Anticommutation bounds for the Kitaev–Heisenberg model on a ring of 10 with one edge capped

With Pauli matrices X, Y, Z on 11 sites, H is the sum of
3XᵢXⱼ − YᵢYⱼ − ZᵢZⱼ on i–j = 1–10, 2–11, 6–7, 8–9
−XᵢXⱼ + 3YᵢYⱼ − ZᵢZⱼ on i–j = 1–11, 2–3, 4–5, 7–8, 9–10
−XᵢXⱼ − YᵢYⱼ + 3ZᵢZⱼ on i–j = 1–2, 3–4, 5–6
Bound its lowest eigenvalue E₀.

Bounds, including those on the stars' eigenvalues, are rounded outwards (lower ones down, upper ones up). Percentages come from the printed bounds.

The 36 terms alone give E₀ ≥ −12×3 − 24×1 = −60. If strings P anticommute in pairs, (Σ cP)² = Σ c². Split H into such groups, and add up their minima:
  3X₁X₁₀ + 3Y₉Y₁₀ ≥ −√18
  −Y₁Y₁₀ − Z₉Z₁₀ ≥ −√2
  −Z₁Z₁₀ − X₁X₁₁ − Y₁Y₂ ≥ −√3
  3X₂X₁₁ + 3Y₂Y₃ + 3Z₁Z₂ ≥ −√27
  −Y₂Y₁₁ − Z₁Z₁₁ ≥ −√2
  −Z₂Z₁₁ + 3Y₁Y₁₁ − X₁X₂ ≥ −√11
  3X₆X₇ + 3Z₅Z₆ ≥ −√18
  −Y₆Y₇ − Z₇Z₈ ≥ −√2
  −Z₆Z₇ − X₅X₆ ≥ −√2
  3X₈X₉ + 3Y₇Y₈ ≥ −√18
  −Y₈Y₉ − X₇X₈ ≥ −√2
  −Z₈Z₉ − X₉X₁₀ ≥ −√2
  −X₂X₃ ≥ −1
  −Z₂Z₃ − X₃X₄ ≥ −√2
  −X₄X₅ − Y₃Y₄ ≥ −√2
  3Y₄Y₅ + 3Z₃Z₄ ≥ −√18
  −Z₄Z₅ − Y₅Y₆ ≥ −√2
So E₀ ≥ −4×√18 − 9×√2 − √3 − √27 − √11 − 1 ≥ −40.944.

Halving some terms between two groups does better:
  3X₁X₁₀ + 3Y₁Y₁₁ + 1.5Z₁Z₂ ≥ −4.5
  −Y₁Y₁₀ − Z₉Z₁₀ ≥ −√2
  −Z₁Z₁₀ − X₉X₁₀ ≥ −√2
  3X₂X₁₁ + 3Y₂Y₃ + 1.5Z₁Z₂ ≥ −4.5
  −Y₂Y₁₁ − Z₁Z₁₁ − X₁X₂ ≥ −√3
  −Z₂Z₁₁ − X₁X₁₁ − Y₁Y₂ ≥ −√3
  3X₆X₇ + 3Y₇Y₈ ≥ −√18
  −Y₆Y₇ + 1.5Z₅Z₆ ≥ −√3.25
  −Z₆Z₇ − Y₅Y₆ ≥ −√2
  3X₈X₉ + 3Y₉Y₁₀ ≥ −√18
  −Y₈Y₉ − Z₇Z₈ ≥ −√2
  −Z₈Z₉ − X₇X₈ ≥ −√2
  −X₂X₃ − Y₃Y₄ ≥ −√2
  −Z₂Z₃ − X₃X₄ ≥ −√2
  −X₄X₅ + 1.5Z₅Z₆ ≥ −√3.25
  3Y₄Y₅ + 3Z₃Z₄ ≥ −√18
  −Z₄Z₅ − X₅X₆ ≥ −√2
So E₀ ≥ −2×4.5 − 8×√2 − 2×√3 − 3×√18 − 2×√3.25 ≥ −40.112.

Or split H into stars, each with half of each of one site's bonds. Their lowest eigenvalues are at least −4.202 for {1,2} and −3.373 for {3…11}, so E₀ ≥ −38.761.

From above, take a stabilizer state with Y₁Y₁₀ = Y₆Y₇ = Y₈Y₉ = X₂X₃ = X₄X₅ = +1 and X₁X₁₀ = X₆X₇ = X₈X₉ = Y₂Y₃ = Y₄Y₅ = −1. Then Z₁Z₁₀ = −X₁X₁₀·Y₁Y₁₀ = +1, Z₆Z₇ = −X₆X₇·Y₆Y₇ = +1, Z₈Z₉ = −X₈X₉·Y₈Y₉ = +1, Z₂Z₃ = −X₂X₃·Y₂Y₃ = +1 and Z₄Z₅ = −X₄X₅·Y₄Y₅ = +1. The other 21 terms average 0, as each anticommutes with one of these (X₂X₁₁ with Y₂Y₃, Y₂Y₁₁ with X₂X₃, Z₂Z₁₁ with X₂X₃, X₁X₁₁ with Y₁Y₁₀, Y₁Y₁₁ with X₁X₁₀, Z₁Z₁₁ with X₁X₁₀, X₇X₈ with Y₆Y₇, Y₇Y₈ with X₆X₇, …). So E₀ ≤ −5×3 − 10×1 = −25.

A Lanczos vector on 2048 states certifies E₀ ≤ −32.18466. Relative to that upper bound, the groups are 25% off, the stars 20% and the stabilizer state 22%. A moment bound minimizes ⟨H⟩ requiring only ⟨O†O⟩ ≥ 0, for O in the span of 1 and:
  the 33 single Paulis (165 moments after symmetry): E₀ ≥ −53.770, 67% off
  the 36 terms, knowing only which anticommute (Lovász): E₀ ≥ −39.644, 23% off
  the terms, with their true products (531 moments, 0.1 s): E₀ ≥ −35.803, 11% off
  + all strings on a site or bond (1236 moments, 0.6 s): E₀ ≥ −33.437, 3.9% off
  + products of touching terms (4245 moments, 18 s): E₀ ≥ −32.824, 2.0% off

Uncertified means of each type of term:
term | Lovász | last relaxation | a ground state
XX on 1–10, 2–11, 6–7, … | −0.656 | −0.632 | −0.619
YY on 1–10, 2–11, 6–7, … | 0.656 | 0.613 | 0.560
ZZ on 1–10, 2–11, 6–7, … | 0.656 | 0.531 | 0.478
XX on 1–11, 2–3, 4–5, … | 0.685 | 0.533 | 0.609
YY on 1–11, 2–3, 4–5, … | −0.685 | −0.611 | −0.620
ZZ on 1–11, 2–3, 4–5, … | 0.685 | 0.496 | 0.547
XX on 1–2, 3–4, 5–6 | 0.628 | 0.317 | 0.244
YY on 1–2, 3–4, 5–6 | 0.628 | 0.330 | 0.304
ZZ on 1–2, 3–4, 5–6 | −0.628 | −0.490 | −0.432